Bazley's bounds for two electrons on a sphere around a magnetic monopole

Two electrons on a sphere that is pierced evenly by one flux quantum have H = ½(π₁² + π₂²) + V, with V = 0.8/r along the chord r, for unit radius. For a radius of 0.8 bohr the energy is E/0.64 hartree. The π are kinetic momenta, every Landau level is kept, and there is no Zeeman term. E is the lowest level with total angular momentum 0, whose states are spatially antisymmetric.

Bounds are rounded outwards (lower ones down, upper ones up). Gaps and other percentages come from the printed numbers.

Write the state as f(r) times the free state in the lowest Landau level. On f, H = 1/2 + K + V, and means ⟨…⟩ have the weight r³ on [0, 2]. Here Krᵏ = ¼k(k + 4) rᵏ − k(k + 2) rᵏ⁻², so Kr² = −8 + 3r² and Kr⁴ = −24r² + 8r⁴. ⟨Krᵏ⟩ = 0 and ⟨r⟩ = 8/5 give ⟨r⁻¹⟩ = 2/3, ⟨r²⟩ = 8/3, ⟨r³⟩ = 32/7, ⟨r⁴⟩ = 8, ⟨r⁵⟩ = 128/9, ⟨r⁶⟩ = 128/5, ⟨r⁷⟩ = 512/11, ⟨r⁸⟩ = 256/3 and ⟨r⁹⟩ = 2048/13.

K has eigenfunctions f₀ = 1, f₁ = 1 − (3/8)r² and f₂ = 1 − r² + (5/24)r⁴, at 0, 3 and 8, and ⟨f₁²⟩ = ⟨1 − (3/4)r² + (9/64)r⁴⟩ = 1 − 2 + 9/8 = 1/8 and ⟨f₂²⟩ = ⟨1 − 2r² + (17/12)r⁴ − (5/12)r⁶ + (25/576)r⁸⟩ = 1 − 16/3 + 34/3 − 32/3 + 100/27 = 1/27. If P projects on the first n, Schwarz's inequality gives Bazley's V ≥ P(PV⁻¹P)⁻¹P. K plus this smaller operator is an n × n matrix with all other levels untouched, so its levels are lower bounds. V⁻¹ = r/0.8 needs
⟨f₀|r|f₀⟩ = ⟨r⟩ = 8/5
⟨f₀|r|f₁⟩ = ⟨r − (3/8)r³⟩ = 8/5 − 12/7 = −4/35
⟨f₁|r|f₁⟩ = ⟨r − (3/4)r³ + (9/64)r⁵⟩ = 8/5 − 24/7 + 2 = 6/35
⟨f₀|r|f₂⟩ = ⟨r − r³ + (5/24)r⁵⟩ = 8/5 − 32/7 + 80/27 = −8/945
⟨f₁|r|f₂⟩ = ⟨r − (11/8)r³ + (7/12)r⁵ − (5/64)r⁷⟩ = 8/5 − 44/7 + 224/27 − 40/11 = −268/10395
⟨f₂|r|f₂⟩ = ⟨r − 2r³ + (17/12)r⁵ − (5/12)r⁷ + (25/576)r⁹⟩ = 8/5 − 64/7 + 544/27 − 640/33 + 800/117 = 6616/135135.
Normalized, V⁻¹ ≈ [[2.000, −0.4041, −0.05499], [−0.4041, 1.714, −0.4736], [−0.05499, −0.4736, 1.652]], which is inverted before rounding.
n = 1 gives the level 0.8/(8/5) ≈ 0.500 < 3, so E − 1/2 ≥ 0.500.
For n = 2, inverting and adding K gives [[0.525, 0.124], [0.124, 3.613]], with lowest eigenvalue 2.069 − √(1.544² + 0.124²) ≈ 0.520 < 8, so E − 1/2 ≥ 0.520.
For n = 3, inverting and adding K gives [[0.530, 0.141, 0.058], [0.141, 3.671, 0.197], [0.058, 0.197, 8.664]], with lowest eigenvalue 0.523 < 15, so E − 1/2 ≥ 0.523.

From above, ⟨1/r − (3/8)r⟩ = 2/3 − 3/5 = 1/15 and ⟨1/r − (3/4)r + (9/64)r³⟩ = 2/3 − 6/5 + 9/14 = 23/210 give the Ritz matrix [[0.533, 0.151], [0.151, 3.701]], with lowest eigenvalue 2.117 − √(1.584² + 0.151²) ≈ 0.526. Here are the bounds on E − 1/2, with gaps relative to V's shift of this level, about 0.525.
n | lower | upper | gap
1 | 0.500 | 0.534 | 6.5%
2 | 0.5200 | 0.5262 | 1.2%
4 | 0.5245 | 0.5256 | 0.21%
8 | 0.52531 | 0.52547 | 0.030%
16 | 0.525440 | 0.525461 | 0.0040%
32 | 0.5254577 | 0.5254604 | 0.00051%
The last step divides the gap by 0.0040/0.00051 ≈ 7.8 ≈ 2^3.0, and 99% of the rest is the lower bound's, measured from the middle of the final enclosure. Even functions miss the cusp f′(0)/f(0) = 4/15. Inner projections and Rayleigh–Ritz on 6 powers of r, odd ones included (20 ms), give 0.52546036539 ≤ E − 1/2 ≤ 0.52546036554. Altogether 1.02546036539 ≤ E ≤ 1.02546036554.